Which solvable potential comes closest to the Yukawa (Debye–Hückel) potential?

In the continuum in three dimensions, H = −½∇² + V(r) in atomic units, with V(r) = −e^(−0.5r)/r. With n radial nodes, bound the level (n = 0, ℓ = 0) by pointwise comparison with solvable potentials. Errors, in brackets, are relative to the binding energy.

Bounds are rounded outwards (lower ones down, upper ones up). Errors and the gap come from the printed numbers.

Let U be V plus the centrifugal term. If U − W ≥ c everywhere, min–max puts each level above c plus W's level, and U − W ≤ c puts it below. Each c is proved in interval arithmetic, for rounded parameters. Only some of the forms tried are listed. On each side the last is the best, leaving aside any that barely improves on a simpler one. Errors are measured from the middle of the node count's interval.

For n = 0, ℓ = 0, U = −e^(−0.5r)/r, and a validated node count gives −0.14812 < E < −0.14811.
- The Eckart form, W = ½[s(s − 1)α²/sinh²(αr) − bα coth(αr)], has the level ½[−b²/(2n + 2s)² − α²(n + s)²] if b > 2α(n + s)². With α = 0.47, s = 0.99 and b = 1.94: W = −0.001093455/sinh²(0.47r) − 0.4559 coth(0.47r) and U − W ≥ 0.43703, tightest at r ≈ 0.43 and 1.9. Adding ½[−(1.94/1.98)² − 0.4653²] ≈ −0.58825 gives E ≥ −0.1513 (2.2%).
- The Coulomb form, W = ½[s(s − 1)/r² − b/r], has the level ½[−b²/(2n + 2s)²]. With s = 1 and b = 1.78: W = −0.89/r and U − W ≤ 0.2847, tightest at r ≈ 1.1. Adding ½[−(1.78/2)²] ≈ −0.3961 gives E ≤ −0.111 (25%).
- Eckart, with α = 0.44, s = 1 and b = 1.95: W = −0.429 coth(0.44r) and U − W ≤ 0.43093, tightest at r ≈ 0.87. Adding ½[−(1.95/2)² − 0.44²] ≈ −0.57211 gives E ≤ −0.1411 (4.7%).
- From above, the search found no gain from moving s away from 1 in the Coulomb form.
The gap is 6.9%. This is how far the two best curves lie from U:
r | 0.32 | 0.76 | 1.6 | 2.9 | 4.8
probability inside r | 2% | 15% | 51% | 85% | 98%
Eckart, below | 0.0021 | 0.0015 | 0.0002 | 0.0022 | 0.0101
Eckart, above | 0.0269 | 0.0004 | 0.0049 | 0.0103 | 0.0081